Raising a lower bound with dressed operators: 6 electrons in 5 orbitals of aminocarbene with its C–N bond stretched to 1.50 Å

Aminocarbene (CH₃N, SMILES [CH]N), with its C–N bond stretched from 1.30 to 1.50 Å. Bond lengths in Å: N–H5 1.01. We keep 6 electrons in 5 delocalized RHF/cc-pVDZ orbitals, named by their main parts, and freeze the other 10. Filled in the mean field: 1 = σ(C–N) + σ(N–H5), 2 = σ(C–N) − σ(N–H5), 3 = π(C–N). Empty: 4 = σ*(C–N) − σ*(N–H5), 5 = σ*(C–N) + σ*(N–H5).

Let a_p and b_p remove an up and a down electron from orbital p, and E_pq = a_p†a_q + b_p†b_q. Then H = Σ h_pq E_pq + ½ Σ (pq|rs) (E_pq E_rs − δ_qr E_ps) is defined by these rounded integrals, with h_pq = h_qp and (pq|rs) = (qp|rs) = (rs|pq). Any others are set to zero. That can drop small repulsion integrals, apart from their mean field, which we add to h. With that and the rounding, this H is only a model of the active space. Energies are in millihartree.
h11 = −3749, h22 = −3303, h33 = −3030, h44 = −2381, h55 = −2394, h12 = −5, h14 = 512, h15 = −71, h24 = 54, h25 = 462, h45 = 9
(11|11) = 682, (11|22) = 595, (11|33) = 552, (11|44) = 567, (11|55) = 560, (22|22) = 589, (22|33) = 512, (22|44) = 516, (22|55) = 557, (33|33) = 566, (33|44) = 469, (33|55) = 491, (44|44) = 537, (44|55) = 505, (55|55) = 568
(12|12) = 147, (13|13) = 75, (14|14) = 117, (15|15) = 51, (23|23) = 26, (24|24) = 70, (25|25) = 129, (34|34) = 28, (35|35) = 15, (45|45) = 120
(11|12) = −13, (11|14) = −132, (11|15) = 16, (11|24) = −15, (11|25) = −81, (11|45) = −16, (22|12) = −3, (22|14) = −71, (22|15) = 5, (22|24) = −14, (22|25) = −82, (22|45) = −3, (33|12) = 15, (33|14) = −112, (33|15) = 19, (33|24) = −5, (33|25) = −111, (33|45) = 12, (44|12) = 24, (44|14) = −67, (44|15) = 18, (44|24) = 13, (44|25) = −27, (44|45) = 25, (55|12) = −30, (55|14) = −64, (55|24) = −26, (55|25) = −76, (55|45) = −28
(12|15) = 6, (12|24) = 47, (12|25) = −11, (12|45) = 112, (13|23) = 9, (13|34) = −32, (13|35) = 6, (14|15) = −12, (14|24) = 17, (14|25) = 91, (14|45) = 10, (15|24) = 48, (15|25) = −18, (15|45) = 30, (23|35) = −11, (24|25) = 7, (24|45) = 65, (25|45) = −12

E₀ is the lowest energy of this finite-basis H for 6 electrons with total spin 0. ⟨H⟩ is linear in the moments γ_pq = ⟨E_pq⟩ and Γ(pq|rs) = ⟨E_pq E_rs⟩ − δ_qr γ_ps, the spin-free one- and two-electron reduced density matrices (RDMs). As H is real, we can take the state to be real, with γ_pq = γ_qp and Γ(pq|rs) = Γ(rs|pq) = Γ(qp|sr). Minimizing ⟨H⟩ over all values of the moments that meet a chosen set of necessary conditions is a semidefinite program, and gives a lower bound (the variational 2-RDM method, or bootstrap).

Our operators are the excitations E_pq, the triplet excitations M_pq = √6 b_p†a_q, the singlet pairs S_pq = b_q a_p + b_p a_q, the triplet pairs T_pq = √6 a_q a_p, the hole pairs S† and T†, and c_p = √2 a_p and c†. The square roots only clear fractions. Averaging a state over all directions of its spin leaves γ and Γ unchanged, so we always do so, for trial states too. Then γ and Γ determine the averages of our operators' products, through ⟨a_p†a_q⟩ = γ_pq/2, ⟨a_p†b_r†b_s a_q⟩ = [2Γ(pq|rs) + Γ(ps|rq)]/6 and ⟨a_p†a_r†a_s a_q⟩ = [Γ(pq|rs) − Γ(ps|rq)]/6, and the same with a and b exchanged.

The N-representability conditions that we impose are:
- Sum rules, two for the number of electrons and one for the total spin: Σ γ_pp = 6, Σ_r Γ(pq|rr) = 5γ_pq and Σ_r Γ(pr|rq) = −γ_pq.
- The square O†O has ⟨O†O⟩ ≥ 0 for every real combination O of the operators in a chosen basis, so that their moment matrix ⟨A†B⟩ is positive semidefinite. It has a block for each type of operator, and the constant 1 counts as type E. Complete blocks give the P (S, T), Q (S†, T†) and G (E, M) conditions.

For a cubic operator O, the three-body terms cancel in the anticommutator {O†, O} = O†O + OO†, which we take as its square. So ⟨{O†, O}⟩ ≥ 0 is one more condition on the same moments (Erdahl). Cubic operators in the basis get blocks of their own, with entries ⟨{A†, B}⟩. The blocks Ec and Ma hold the products E_pq c_r (spin 1/2) and M_pq a_r (spin 3/2), and if complete they give the T2 condition. Sc and Ta hold S_pq c_r (spin 1/2) and T_pq a_r (spin 3/2), and give T1. Not all are independent, as S_pq c_r + S_qr c_p + S_rp c_q = 0.

This H is small enough to diagonalize, so we do that first. To make a trial state, we take the main kets of the exact lowest state, and optimize and round their amplitudes. This trial state, which we don't normalize, gives an upper bound. In its kets, pq creates the singlet pair a_p†b_q† + a_q†b_p†, and pp creates a_p†b_p†.
ψ = 1000|11 22 33⟩ − 71|11 33 55⟩ − 52|22 33 44⟩ − 43|11 33 44⟩ + 30|12 33 45⟩ − 21|22 33 55⟩ − 19|11 22 44⟩ − 15|14 25 33⟩ − 10|12 33 55⟩ + 9|12 33 44⟩ + 8|33 44 55⟩ − 7|11 22 55⟩ + 7|14 22 33⟩ + 5|22 33 45⟩ − 3|11 33 45⟩ + 2|11 44 55⟩ + 2|15 22 33⟩ + 2|25 33 44⟩ + |11 25 44⟩
Its energy is U ≈ −12220.188, and its correlation energy, counted from its first ket, is 33. The orbitals hold 1.99, 1.98, 2.00, 0.02 and 0.02 electrons, each rounded separately. By the gap we mean U minus the lower bound, and by a gain or loss a rise or fall of the lower bound. We also use E₀ to judge our progress and decide when to stop.

We start with every linear and quadratic operator in the basis. The bound is then −12221.047.

The solver's cost grows with the size of the moment matrix, so here we add dressed operators: fixed combinations of up to 4 terms, each of which takes only one row. To find candidates, we take the matrix that each cubic block would have if it were complete, as 1 − θ times its value at the minimizer plus θ times its value in ψ. We search it for small submatrices with a negative eigenvalue, and round the lowest eigenvectors of the most promising. There are three ways to use each: imposing only its own square, adding it to the basis as one operator, so that it can mix with the others in its block, and adding each of its terms separately. Each way includes the one before. At each step we try each candidate as one operator, and keep the one that gains most. Afterwards we compare the three ways for the winner and a random sample of the others. Choices are made before rounding, and ties or very near ties are broken arbitrarily. Gains, losses and computed bounds follow from the rounded gaps, so a very small gain or loss shows as zero. Moments, matrix entries, weights and other diagnostics are each rounded from unrounded values, so they can disagree in the last digits, or show as zero when small. Numbers are computed in floating point unless they are called proved. Proved bounds are rounded outwards, and the windows between them come from the printed numbers, as do percentages. By the minimizer we mean the optimal moments, taken near their analytic centre if they aren't unique.

The dual solution is a certificate: it writes ⟨H⟩ as the bound plus nonnegative terms, such as weighted squares. A term's slack is its value in ψ, so the slacks add up to the gap and show where the bound, or ψ, falls short. In a tight certificate, an operator's square can therefore have a large weight only if the operator nearly annihilates ψ. A certificate's split into squares isn't unique, so squares that we quote in different places can come from different splits. If a square averages to −v at the minimizer, forcing it up to zero should raise the bound by about kv²/2, where k is its stiffness. A new operator often gains more than that, since it allows other squares too. One extra solve gives the stiffness of every square: 1/k = gᵀ(∇²Φ)⁻¹g, where g is the gradient of that average with respect to the independent moments, and Φ = −μ Σ log det is the interior-point solver's barrier, summed over the blocks and scalar inequalities, at the central path's point with μ = gap/200.

Step 1. The gap is 0.859. We try 11 candidates, and show 4.
Slack in each block or other part of the certificate, leaving out any that rounds to zero: E 0.48, M 0.14, S 0.03, S† 0.07, T† 0.14.
Terms with most slack, taking at most one from each block: the square of E12 + 0.87 E45 + 0.22 E24 + 0.27 + … with weight 201 has 0.30; the square of T15† + 0.83 T24† − 0.11 T25† + 0.07 T14† + … with weight 50 has 0.11; the square of M24 − 0.87 M54 − 0.8 M45 − 0.79 M12 + … with weight 18 has 0.09.
The minimizer has Γ(44|44) = 0.0113 (0.0101 in ψ) and Γ(44|55) = 0.0095 (0.0065 in ψ). For A = M42a4 and B = M41a5,
⟨{A†, A}⟩ = 3γ44 − Γ(22|44) − 2Γ(24|42) − 3Γ(44|44) = 0.0196
⟨{A†, B}⟩ = Γ(12|54) − Γ(14|52) = −0.0339, ⟨{B†, B}⟩ = 3γ44 − 2Γ(11|44) + Γ(11|55) − Γ(14|41) − Γ(15|51) − 2Γ(44|55) − Γ(45|54) = 0.051
So O = A + 0.6B has ⟨{O†, O}⟩ = −0.0027, against 0.0016 in ψ.
θ | O | ⟨{O†, O}⟩ | in ψ | k | kv²/2 | gain from its square | as one operator | as separate terms
0 | M42a4 + 0.6 M41a5 | −0.0027 | 0.0016 | 32000 | 0.12 | 0.107 | 0.107 | 0.161
0 | M11a5 + 0.7 M12a4 | −0.0025 | 0.0014 | 42000 | 0.13 | 0.100 | 0.100 | 0.100
0 | S25c1 − 0.7 S22c4 − 0.5 S12c5 + 0.1 S33c4 | −0.0050 | 0.0031 | 6500 | 0.081 | 0.116 | 0.116 | 0.137
0.7 | S25c4 − 0.8 S24c5 − 0.4 S55c1 | −0.0030 | 0.00062 | 1200 | 0.005 | 0.007 | 0.007 | 0.088
We keep S25c1 − 0.7 S22c4 − 0.5 S12c5 + 0.1 S33c4. Since S33c4 takes an electron from the nearly empty σ*(C–N) − σ*(N–H5), and its adjoint puts an electron into the nearly full π(C–N), both nearly annihilate ψ, and its square averages to only 0.063 there.

Step 2. The gap is 0.743. We try 11 candidates, and show 5.
The minimizer has γ55 = 0.0188 (0.0177 in ψ) and Γ(12|54) = −0.0196 (−0.0184 in ψ; coefficient 224 in ⟨H⟩). For A = S45c2, B = S55c1 and C = S44c1,
⟨{A†, A}⟩ = 4 − 2γ22 − 2γ44 − 2γ55 + Γ(22|44) + Γ(22|55) + 2Γ(44|55) + 2Γ(45|54) = 0.0211
⟨{A†, B}⟩ = 2Γ(12|54) = −0.0392, ⟨{B†, B}⟩ = 8 − 4γ11 − 8γ55 + 4Γ(11|55) + 4Γ(55|55) = 0.0673
⟨{A†, C}⟩ = 2Γ(12|45) = −0.0165, ⟨{B†, C}⟩ = 4Γ(45|45) = 0.0337, ⟨{C†, C}⟩ = 8 − 4γ11 − 8γ44 + 4Γ(11|44) + 4Γ(44|44) = 0.021
So O = A + 0.7B − 0.4C has ⟨{O†, O}⟩ = −0.0031, against 0.0019 in ψ.
θ | O | ⟨{O†, O}⟩ | in ψ | k | kv²/2 | gain from its square | as one operator | as separate terms
0 | E12c4 + E45c4 + 0.4 E11c5 − 0.4 E22c5 | −0.00035 | 0.0055 | 5900 | <0.001 | 0.000 | 0.000 | 0.000
0.7 | M22a5 − 0.4 M12a4 + 0.2 M22a4 + 0.01 M41a2 | −0.0021 | 0.00010 | 17000 | 0.037 | 0.039 | 0.039 | 0.040
0.7 | M22a5 − 0.5 M12a4 + 0.2 M22a4 | −0.0022 | 0.00030 | 14000 | 0.034 | 0.033 | 0.033 | 0.034
0 | M42a4 + 0.9 M41a5 + 0.5 M51a4 | −0.0034 | 0.0019 | 22000 | 0.13 | 0.129 | 0.129 | 0.161
0 | S45c2 + 0.7 S55c1 − 0.4 S44c1 | −0.0031 | 0.0019 | 16000 | 0.077 | 0.061 | 0.061 | 0.126
We keep M42a4 + 0.9 M41a5 + 0.5 M51a4. Since M51a4 takes an electron from the nearly empty σ*(C–N) − σ*(N–H5), and its adjoint puts an electron into the nearly full σ(C–N) + σ(N–H5), both nearly annihilate ψ, and its square averages to only 0.017 there.

Step 3. The gap is 0.614. We try 7 candidates, and show 5.
Terms with most slack: the square of M42a4 + 0.9 M41a5 + 0.5 M51a4 with weight 61 has 0.12; the square of E12 + 0.91 E24 + 0.84 E45 + 0.57 E15 + … with weight 89 has 0.12.
The minimizer has Γ(44|44) = 0.0108 (0.0101 in ψ) and Γ(12|24) = −0.0163 (−0.0131 in ψ; coefficient 94 in ⟨H⟩). For A = M42a4, B = M41a5 and C = M22a5,
⟨{A†, A}⟩ = 3γ44 − Γ(22|44) − 2Γ(24|42) − 3Γ(44|44) = 0.0232
⟨{A†, B}⟩ = Γ(12|54) − Γ(14|52) = −0.0338, ⟨{B†, B}⟩ = 3γ44 − 2Γ(11|44) + Γ(11|55) − Γ(14|41) − Γ(15|51) − 2Γ(44|55) − Γ(45|54) = 0.0480
⟨{A†, C}⟩ = −2Γ(24|45) − Γ(25|44) = 0.0024, ⟨{B†, C}⟩ = −2Γ(12|24) − Γ(14|22) = 0.0007, ⟨{C†, C}⟩ = 3γ22 − 3Γ(22|22) − Γ(22|55) − 2Γ(25|52) = 0.012
So O = A + 0.7B − 0.2C has ⟨{O†, O}⟩ = −0.0013, against 0.0010 in ψ.
θ | O | ⟨{O†, O}⟩ | in ψ | k | kv²/2 | gain from its square | as one operator | as separate terms
0 | M54a5 − 0.7 M51a5 − 0.5 M52a4 − 0.4 M12a5 | −0.0040 | 0.0011 | 4700 | 0.038 | 0.037 | 0.038 | 0.179
0.7 | M33a4 + 0.9 M54a5 + 0.2 M21a5 | −0.0018 | 0.00012 | 5600 | 0.009 | 0.007 | 0.007 | 0.011
0 | M42a4 + 0.7 M41a5 − 0.2 M22a5 | −0.0013 | 0.0010 | 48000 | 0.041 | 0.051 | 0.090 | 0.096
0 | M42a4 + 0.7 M41a5 + 0.2 M21a4 | −0.00094 | 0.00087 | 50000 | 0.022 | 0.025 | 0.052 | 0.054
0 | S25c1 − 0.3 S11c4 − 0.3 S22c4 + 0.1 S33c4 | −0.00086 | 0.00068 | 25000 | 0.009 | 0.007 | 0.011 | 0.023
We keep M42a4 + 0.7 M41a5 − 0.2 M22a5.

Step 4. The gap is 0.524. We try 8 candidates, and show 4.
Slack by part: E 0.21, M 0.02, S 0.04, S† 0.03, T† 0.09, Ma 0.12, Sc 0.01.
The minimizer has γ55 = 0.0187 (0.0177 in ψ) and Γ(22|55) = 0.0080 (0.0086 in ψ). For A = S25c1, B = S11c4, C = S22c4 and D = S33c4,
⟨{A†, A}⟩ = 4 − 2γ11 − 2γ22 − 2γ55 + Γ(11|22) + Γ(11|55) + 2Γ(22|55) + 2Γ(25|52) = 0.0141
⟨{A†, B}⟩ = −2Γ(12|45) − 2Γ(15|42) = 0.0151, ⟨{B†, B}⟩ = 8 − 8γ11 − 4γ44 + 4Γ(11|11) + 4Γ(11|44) = 0.0180
⟨{A†, C}⟩ = 2Γ(14|52) = 0.0304, ⟨{B†, C}⟩ = 4Γ(12|12) = 0.0286, ⟨{C†, C}⟩ = 8 − 8γ22 − 4γ44 + 4Γ(22|22) + 4Γ(22|44) = 0.065
⟨{A†, D}⟩ = 0, ⟨{B†, D}⟩ = 4Γ(13|13) = 0.010, ⟨{C†, D}⟩ = 4Γ(23|23) = 0.014, ⟨{D†, D}⟩ = 8 − 8γ33 − 4γ44 + 4Γ(33|33) + 4Γ(33|44) = 0.06
So O = A − 0.4B − 0.3C + 0.1D has ⟨{O†, O}⟩ = −0.0017, against 0.00076 in ψ.
θ | O | ⟨{O†, O}⟩ | in ψ | k | kv²/2 | gain from its square | as one operator | as separate terms
0 | M54a5 − 0.5 M12a5 | −0.0018 | 0.00047 | 29000 | 0.047 | 0.030 | 0.030 | 0.035
0.7 | M33a4 + M54a5 − 0.4 M12a5 | −0.0039 | 0.00037 | 7400 | 0.056 | 0.041 | 0.041 | 0.058
0 | M51a4 + 0.8 M41a5 − 0.7 M52a5 − 0.4 M51a5 | −0.0038 | 0.0015 | 4000 | 0.029 | 0.026 | 0.059 | 0.105
0 | S25c1 − 0.4 S11c4 − 0.3 S22c4 + 0.1 S33c4 | −0.0017 | 0.00076 | 11000 | 0.016 | 0.009 | 0.012 | 0.024
We keep M51a4 + 0.8 M41a5 − 0.7 M52a5 − 0.4 M51a5.

Step 5. The gap is 0.465. We try 10 candidates, and show 6.
The minimizer has Γ(55|55) = 0.0127 (0.0114 in ψ) and Γ(44|55) = 0.0089 (0.0065 in ψ). For A = M54a5 and B = M12a5,
⟨{A†, A}⟩ = 3γ55 − Γ(44|55) − 2Γ(45|54) − 3Γ(55|55) = 0.0020
⟨{A†, B}⟩ = −Γ(12|45) − 2Γ(15|42) = 0.0066, ⟨{B†, B}⟩ = 3γ11 − 2Γ(11|22) − 2Γ(11|55) − Γ(12|21) − Γ(15|51) + Γ(22|55) − Γ(25|52) = 0.0101
So O = A − 0.6B has ⟨{O†, O}⟩ = −0.0023, against 0.00085 in ψ.
θ | O | ⟨{O†, O}⟩ | in ψ | k | kv²/2 | gain from its square | as one operator | as separate terms
0 | E52c5 − 0.9 E41c5 + 0.5 E44c2 − 0.4 E54c1 | −0.00049 | 0.0045 | 15000 | 0.002 | 0.002 | 0.002 | 0.002
0 | M54a5 − 0.7 M12a5 + 0.7 M22a4 + 0.4 M21a5 | −0.0064 | 0.0011 | 5000 | 0.10 | 0.072 | 0.075 | 0.128
0 | M54a5 − 0.6 M12a5 | −0.0023 | 0.00085 | 28000 | 0.074 | 0.059 | 0.062 | 0.093
0.7 | M54a5 − 0.4 M12a5 + 0.4 M21a5 + 0.4 M22a4 | −0.0041 | 0.00054 | 20000 | 0.17 | 0.117 | 0.118 | 0.128
0.7 | M54a5 − 0.2 M12a5 + 0.14 M21a5 | −0.0017 | 0.00007 | 45000 | 0.065 | 0.068 | 0.071 | 0.098
0 | M54a5 + 0.6 M21a5 + 0.5 M22a4 | −0.0031 | 0.00066 | 17000 | 0.082 | 0.073 | 0.077 | 0.082
We keep M54a5 − 0.4 M12a5 + 0.4 M21a5 + 0.4 M22a4.

Step 6. The gap is 0.347. We try 10 candidates, and show 5.
Slack by part: E 0.166, M 0.023, S 0.031, S† 0.020, T† 0.027, Ma 0.080.
Terms with most slack: the square of E14 + 0.92 E24 + 0.67 E25 + 0.51 E15 + … with weight 156 has 0.07; the square of M42a4 + M41a5 + 0.41 M51a4 − 0.37 M54a5 + … with weight 77 has 0.06; the square of S45 + 0.52 S44 + 0.2 S55 + 0.15 S24 + … with weight 118 has 0.021.
The minimizer has Γ(44|55) = 0.0083 (0.0065 in ψ) and Γ(55|55) = 0.0125 (0.0114 in ψ). For A = M41a4, B = M52a4 and C = M54a5,
⟨{A†, A}⟩ = 3γ44 − Γ(11|44) − 2Γ(14|41) − 3Γ(44|44) = 0.0103
⟨{A†, B}⟩ = −2Γ(12|54) − Γ(14|52) = 0.0228, ⟨{B†, B}⟩ = 3γ55 + Γ(22|44) − 2Γ(22|55) − Γ(24|42) − Γ(25|52) − 2Γ(44|55) − Γ(45|54) = 0.0477
⟨{A†, C}⟩ = Γ(14|55) + 2Γ(15|54) = −0.0007, ⟨{B†, C}⟩ = Γ(24|45) − Γ(25|44) + 3Γ(25|55) = 0.0026, ⟨{C†, C}⟩ = 3γ55 − Γ(44|55) − 2Γ(45|54) − 3Γ(55|55) = 0.0027
So O = A − 0.5B + 0.5C has ⟨{O†, O}⟩ = −0.0019, against 0.0012 in ψ.
θ | O | ⟨{O†, O}⟩ | in ψ | k | kv²/2 | gain from its square | as one operator | as separate terms
0 | M41a4 + 0.9 M54a5 − 0.5 M52a4 − 0.3 M12a5 | −0.0037 | 0.00095 | 4600 | 0.031 | 0.022 | 0.036 | 0.055
0 | M41a4 − 0.5 M52a4 + 0.5 M54a5 | −0.0019 | 0.0012 | 7700 | 0.014 | 0.010 | 0.036 | 0.055
0 | M54a5 − 0.9 M51a5 − 0.6 M52a4 − 0.4 M12a5 | −0.0037 | 0.0016 | 3500 | 0.024 | 0.021 | 0.038 | 0.057
0.7 | S24c5 + 0.4 S25c1 − 0.3 S25c4 − 0.2 S22c4 | −0.0020 | 0.00029 | 3900 | 0.008 | 0.008 | 0.011 | 0.012
0 | S45c3 + 0.2 S44c3 − 0.1 S55c3 + 0.08 S12c3 | −0.0010 | 0.00030 | 28000 | 0.014 | 0.009 | 0.009 | 0.015
We keep M54a5 − 0.9 M51a5 − 0.6 M52a4 − 0.4 M12a5.

Step 7. The gap is 0.309. We try 6 candidates, and show 4.
The minimizer has Γ(22|24) = 0.004 (0.000 in ψ; coefficient −28 in ⟨H⟩) and Γ(44|55) = 0.0080 (0.0065 in ψ). For A = M44a5, B = M42a5, C = M22a5 and D = M52a4,
⟨{A†, A}⟩ = 3γ44 − 3Γ(44|44) − Γ(44|55) − 2Γ(45|54) = 0.0023
⟨{A†, B}⟩ = −3Γ(24|44) + Γ(24|55) − Γ(25|54) = 0.0021, ⟨{B†, B}⟩ = 3γ44 − 2Γ(22|44) + Γ(22|55) − Γ(24|42) − Γ(25|52) − 2Γ(44|55) − Γ(45|54) = 0.0147
⟨{A†, C}⟩ = −Γ(22|44) − 2Γ(24|42) = 0.0055, ⟨{B†, C}⟩ = 3γ24 − 3Γ(22|24) − 2Γ(24|55) − Γ(25|54) = −0.0007, ⟨{C†, C}⟩ = 3γ22 − 3Γ(22|22) − Γ(22|55) − 2Γ(25|52) = 0.0129
⟨{A†, D}⟩ = 3Γ(25|45) = 0.0003, ⟨{B†, D}⟩ = −3Γ(45|45) = −0.0233, ⟨{C†, D}⟩ = −3Γ(25|45) = −0.0003, ⟨{D†, D}⟩ = 3γ55 + Γ(22|44) − 2Γ(22|55) − Γ(24|42) − Γ(25|52) − 2Γ(44|55) − Γ(45|54) = 0.048
So O = A − 0.5B − 0.4C − 0.3D has ⟨{O†, O}⟩ = −0.0017, against 0.00071 in ψ.
θ | O | ⟨{O†, O}⟩ | in ψ | k | kv²/2 | gain from its square | as one operator | as separate terms
0 | E31c3 + 0.5 E33c1 | −0.00040 | 0 | 97000 | 0.008 | 0.006 | 0.006 | 0.006
0 | M44a5 − 0.5 M42a5 − 0.4 M22a5 − 0.3 M52a4 | −0.0017 | 0.00071 | 2300 | 0.003 | 0.003 | 0.014 | 0.037
0 | M42a4 + 0.6 M41a5 + 0.02 M14a5 | −0.00085 | 0.00070 | 61000 | 0.022 | 0.018 | 0.077 | 0.091
0.7 | M44a5 + 0.7 M21a4 − 0.013 M41a2 − 0.007 M14a5 | −0.0011 | 0.00015 | 14000 | 0.008 | 0.006 | 0.013 | 0.078
We keep M42a4 + 0.6 M41a5 + 0.02 M14a5.

Step 8. The gap is 0.232. We try 5 candidates.
Slack by part: E 0.143, M 0.014, S 0.020, S† 0.012, T† 0.010, Ma 0.033.
Terms with most slack: the square of E14 + 0.69 E25 + 0.48 E24 − 0.25 + … with weight 291 has 0.06; the square of M54a5 + 0.67 M42a4 + 0.64 M41a5 − 0.4 M12a5 + … with weight 41 has 0.019.
For A = E31c3 and B = E33c1,
⟨{A†, A}⟩ = 2γ33 + Γ(11|33) + 2Γ(13|31) − Γ(33|33) = 1.99886
⟨{A†, B}⟩ = −γ33 − Γ(33|33) = −3.99799, ⟨{B†, B}⟩ = 2γ33 + 2Γ(33|33) = 7.99597
So O = A + 0.5B has ⟨{O†, O}⟩ = −0.00014, against 0 in ψ.
θ | O | ⟨{O†, O}⟩ | in ψ | k | kv²/2 | gain from its square | as one operator | as separate terms
0 | E31c3 + 0.5 E33c1 | −0.00014 | 0 | 120000 | 0.001 | 0.003 | 0.003 | 0.003
0 | M44a5 − 0.7 M42a5 − 0.4 M22a5 − 0.3 M52a4 | −0.0016 | 0.0012 | 1800 | 0.002 | 0.003 | 0.008 | 0.027
0.7 | M33a5 + 0.2 M32a3 | −0.00022 | 0 | 55000 | 0.001 | 0.002 | 0.004 | 0.005
0 | M22a5 + 0.95 M11a5 + 0.8 M44a5 | −0.00018 | 0.000016 | 68000 | 0.001 | 0.002 | 0.003 | 0.021
0 | M22a4 − 0.6 M12a5 + 0.4 M21a5 + 0.3 M21a4 | −0.00036 | 0.00028 | 13000 | 0.001 | 0.002 | 0.007 | 0.018
We keep M44a5 − 0.7 M42a5 − 0.4 M22a5 − 0.3 M52a4.

Step 9. The gap is 0.224. We try 6 candidates, and show 5.
For A = E31c3 and B = E33c1,
⟨{A†, A}⟩ = 2γ33 + Γ(11|33) + 2Γ(13|31) − Γ(33|33) = 1.99884
⟨{A†, B}⟩ = −γ33 − Γ(33|33) = −3.99800, ⟨{B†, B}⟩ = 2γ33 + 2Γ(33|33) = 7.99601
So O = A + 0.5B has ⟨{O†, O}⟩ = −0.00016, against 0 in ψ.
θ | O | ⟨{O†, O}⟩ | in ψ | k | kv²/2 | gain from its square | as one operator | as separate terms
0 | E31c3 + 0.5 E33c1 | −0.00016 | 0 | 120000 | 0.002 | 0.003 | 0.003 | 0.003
0 | M11a2 − 0.3 M21a4 + 0.2 M41a5 + 0.02 M41a2 | −0.00043 | 0.00049 | 22000 | 0.002 | 0.003 | 0.008 | 0.031
0.7 | M33a5 + 0.4 M33a4 | −0.00027 | 0 | 40000 | 0.001 | 0.002 | 0.004 | 0.004
0 | M11a5 − 0.6 M21a4 + 0.5 M12a4 + 0.3 M11a4 | −0.00044 | 0.00038 | 22000 | 0.002 | 0.003 | 0.017 | 0.032
0 | M22a4 − 0.5 M12a5 + 0.5 M21a5 + 0.3 M21a4 | −0.00038 | 0.00030 | 19000 | 0.001 | 0.002 | 0.005 | 0.018
We keep M11a5 − 0.6 M21a4 + 0.5 M12a4 + 0.3 M11a4.

Step 10. The gap is 0.207. We try 7 candidates, and show 5.
The minimizer has Γ(24|42) = −0.0127 (−0.0121 in ψ; coefficient 70 in ⟨H⟩). For A = M21a2 and B = M41a4,
⟨{A†, A}⟩ = 3γ22 − Γ(11|22) − 2Γ(12|21) − 3Γ(22|22) = 0.00220
⟨{A†, B}⟩ = −Γ(22|44) − 2Γ(24|42) = 0.00572, ⟨{B†, B}⟩ = 3γ44 − Γ(11|44) − 2Γ(14|41) − 3Γ(44|44) = 0.0120
So O = A − 0.5B has ⟨{O†, O}⟩ = −0.00052, against 0.000080 in ψ.
θ | O | ⟨{O†, O}⟩ | in ψ | k | kv²/2 | gain from its square | as one operator | as separate terms
0 | M21a2 − 0.5 M41a4 | −0.00052 | 0.000080 | 10000 | 0.001 | 0.004 | 0.014 | 0.027
0 | M21a2 − 0.5 M41a4 + 0.2 M12a5 + 0.1 M21a5 | −0.00071 | 0.00014 | 9800 | 0.002 | 0.006 | 0.010 | 0.039
0.7 | M21a2 − 0.5 M41a4 − 0.05 M42a4 | −0.00060 | 0.000034 | 10000 | 0.002 | 0.006 | 0.013 | 0.031
0.7 | S24c5 − 0.27 S25c4 | −0.00039 | 0.000065 | 22000 | 0.002 | 0.002 | 0.002 | 0.002
0 | S24c5 − 0.14 S55c1 | −0.00034 | 0.000083 | 36000 | 0.002 | 0.003 | 0.003 | 0.003
We keep M21a2 − 0.5 M41a4.

Step 11. The gap is 0.193. We try 9 candidates, and show 4.
For A = M11a2, B = M52a5, C = M21a2 and D = M41a2,
⟨{A†, A}⟩ = 3γ11 − 3Γ(11|11) − Γ(11|22) − 2Γ(12|21) = 0.00266
⟨{A†, B}⟩ = Γ(11|55) + 2Γ(15|51) = −0.00552, ⟨{B†, B}⟩ = 3γ55 − Γ(22|55) − 2Γ(25|52) − 3Γ(55|55) = 0.0119
⟨{A†, C}⟩ = 3γ12 − 3Γ(11|12) − 3Γ(12|22) = 0.00003, ⟨{B†, C}⟩ = Γ(12|55) + 2Γ(15|52) = −0.0009, ⟨{C†, C}⟩ = 3γ22 − Γ(11|22) − 2Γ(12|21) − 3Γ(22|22) = 0.0026
⟨{A†, D}⟩ = 3γ14 − 3Γ(11|14) − Γ(12|24) − 2Γ(14|22) = −0.048, ⟨{B†, D}⟩ = Γ(14|55) + 2Γ(15|54) = 0.000, ⟨{C†, D}⟩ = 3γ24 − 2Γ(11|24) − Γ(12|41) − 3Γ(22|24) = −0.010, ⟨{D†, D}⟩ = 3γ44 + Γ(11|22) − 2Γ(11|44) − Γ(12|21) − Γ(14|41) − 2Γ(22|44) − Γ(24|42) = 5.90
So O = A + 0.5B + 0.2C + 0.01D has ⟨{O†, O}⟩ = −0.00036, against 0.00012 in ψ.
θ | O | ⟨{O†, O}⟩ | in ψ | k | kv²/2 | gain from its square | as one operator | as separate terms
0 | M11a2 + 0.5 M52a5 + 0.2 M21a2 + 0.01 M41a2 | −0.00036 | 0.00012 | 40000 | 0.003 | 0.005 | 0.013 | 0.043
0 | M11a2 − M54a5 + 0.5 M52a5 + 0.4 M12a5 | −0.00051 | 0.00042 | 12000 | 0.002 | 0.002 | 0.013 | 0.030
0 | S15c4 − 0.3 S14c5 + 0.2 S24c5 − 0.006 S44c5 | −0.00016 | 0.000092 | 52000 | 0.001 | 0.001 | 0.002 | 0.003
0 | S15c4 − 0.3 S14c5 − 0.006 S44c5 | −0.00010 | 0.00014 | 52000 | <0.001 | 0.000 | 0.002 | 0.002
We keep M11a2 + 0.5 M52a5 + 0.2 M21a2 + 0.01 M41a2.

Step 12. The gap is 0.180. We try 6 candidates, and show 5.
The minimizer has Γ(12|24) = −0.0149 (−0.0131 in ψ; coefficient 94 in ⟨H⟩) and Γ(11|14) = 0.0156 (0.0138 in ψ; coefficient −264 in ⟨H⟩). For A = M21a2, B = M11a4, C = M41a4 and D = M21a5,
⟨{A†, A}⟩ = 3γ22 − Γ(11|22) − 2Γ(12|21) − 3Γ(22|22) = 0.00256
⟨{A†, B}⟩ = −2Γ(12|24) − Γ(14|22) = 0.000574, ⟨{B†, B}⟩ = 3γ11 − 3Γ(11|11) − Γ(11|44) − 2Γ(14|41) = 0.01284
⟨{A†, C}⟩ = −Γ(22|44) − 2Γ(24|42) = 0.00532, ⟨{B†, C}⟩ = 3γ14 − 3Γ(11|14) − 3Γ(14|44) = −0.00021, ⟨{C†, C}⟩ = 3γ44 − Γ(11|44) − 2Γ(14|41) − 3Γ(44|44) = 0.01198
⟨{A†, D}⟩ = Γ(11|25) − Γ(12|51) − 3Γ(22|25) = 0.00083, ⟨{B†, D}⟩ = −2Γ(12|54) − Γ(14|52) = 0.02356, ⟨{C†, D}⟩ = −2Γ(24|45) − Γ(25|44) = 0.00137, ⟨{D†, D}⟩ = 3γ22 − 2Γ(11|22) + Γ(11|55) − Γ(12|21) − Γ(15|51) − 2Γ(22|55) − Γ(25|52) = 0.0466
So O = A − 0.6B − 0.5C + 0.3D has ⟨{O†, O}⟩ = −0.00016, against 0.00044 in ψ.
θ | O | ⟨{O†, O}⟩ | in ψ | k | kv²/2 | gain from its square | as one operator | as separate terms
0 | E35c3 + 0.5 E33c5 | −0.00012 | 0 | 100000 | 0.001 | 0.001 | 0.001 | 0.001
0 | M12a5 + 0.8 M21a5 − 0.2 M11a5 − 0.04 M51a2 | −0.00050 | 0.00027 | 35000 | 0.004 | 0.007 | 0.029 | 0.051
0.7 | M32a3 + 0.2 M33a5 | −0.00018 | 0 | 75000 | 0.001 | 0.001 | 0.003 | 0.004
0 | M11a2 + 0.5 M52a5 + 0.4 M12a5 + 0.2 M21a5 | −0.00016 | 0.00050 | 36000 | <0.001 | 0.000 | 0.017 | 0.033
0 | M21a2 − 0.6 M11a4 − 0.5 M41a4 + 0.3 M21a5 | −0.00016 | 0.00044 | 31000 | <0.001 | 0.000 | 0.015 | 0.037
We keep M12a5 + 0.8 M21a5 − 0.2 M11a5 − 0.04 M51a2. To see why M21a5 and M51a2 go together, note that M21a5|11 33 55⟩ = −M51a2|11 22 33⟩. These kets have amplitudes −71 and 1000 in ψ, so they cancel in M21a5 − 0.071 M51a2. Its square averages to 0.016 in ψ, against 0.046 for M21a5 alone.

Step 13. The gap is 0.151. We try 4 candidates.
Slack by part: E 0.056, M 0.017, S 0.010, S† 0.018, T† 0.005, Ma 0.045.
θ | O | ⟨{O†, O}⟩ | in ψ | k | kv²/2 | gain from its square | as one operator | as separate terms
0 | M32a3 − 0.3 M31a3 | −0.000059 | 0 | 100000 | <0.001 | 0.001 | 0.002 | 0.002
0 | M54a5 − 0.6 M44a5 + 0.4 M11a4 + 0.2 M12a4 | −0.000089 | 0.00014 | 80000 | <0.001 | 0.001 | 0.013 | 0.025
0 | M21a2 + 0.5 M22a4 − 0.5 M41a4 + 0.36 M21a5 | −0.000095 | 0.00032 | 60000 | <0.001 | 0.001 | 0.008 | 0.036
0 | M52a5 − 0.8 M44a5 − 0.46 M41a5 + 0.4 M22a5 | −0.000094 | 0.00022 | 49000 | <0.001 | 0.001 | 0.014 | 0.033
We keep M52a5 − 0.8 M44a5 − 0.46 M41a5 + 0.4 M22a5.

With 13 dressed operators, the bound is −12220.325 and the gap is 0.137. We stop here to keep the program small. The operators' squares alone would leave a gap of 0.375, and their separate terms (27 operators) would leave 0.079.
For comparison, a greedy search with up to 13 plain operators, which also adds many operators at once and prunes them, picks these, with the gap after each: M41a5 and M42a4 → 0.698; M51a4 → 0.594; M22a5 → 0.521; M14a5 → 0.449; M32a3 → 0.379; M42a5 → 0.308; M41a2 → 0.285; M12a4 → 0.257; M11a5, M21a4 and M54a5 → 0.184; M11a4 → 0.156.

Completing every cubic block would leave a gap of 0.018.

The sum-of-squares certificate for the conditions that we chose, rounded to rational numbers and verified in exact arithmetic, proves E₀ ≥ −12220.325. These are some of its main squares:
weight | operator | slack
297 | S12† + 0.22 S22† − 0.15 S11† + 0.08 S45† + … | 0.011
207 | E25 + 0.83 E14 + 0.12 E52 − 0.25 + … | 0.047
154 | S11† + 0.35 S22† − 0.14 S14† + 0.13 S33† + … | 0.006
88 | S44 + 0.83 S55 + 0.19 S45 + 0.1 S22 + … | 0.009
53 | M25 + 0.64 M14 − 0.42 M24 − 0.41 M55 + … | 0.006
24 | M44 + 0.94 M55 + 0.91 M22 + 0.89 M11 + … | 0.003
Note that S12†|12 33 45⟩ = −2 S45†|11 22 33⟩ and S12†|14 25 33⟩ = S45†|11 22 33⟩. In ψ, |12 33 45⟩, |14 25 33⟩ and |11 22 33⟩ have amplitudes 30, −15 and 1000, so they cancel in S12† + 0.075 S45†. Its square averages to 0.00074 in ψ, against 0.012 for S12† alone.

With the trial state, we have proved −12220.325 ≤ E₀ ≤ −12220.187, a window of 0.138, or 0.42% of ψ's correlation energy. Our earlier diagonalization gave E₀ ≈ −12220.205, so the lower bound is off by 0.120 and the upper by 0.018.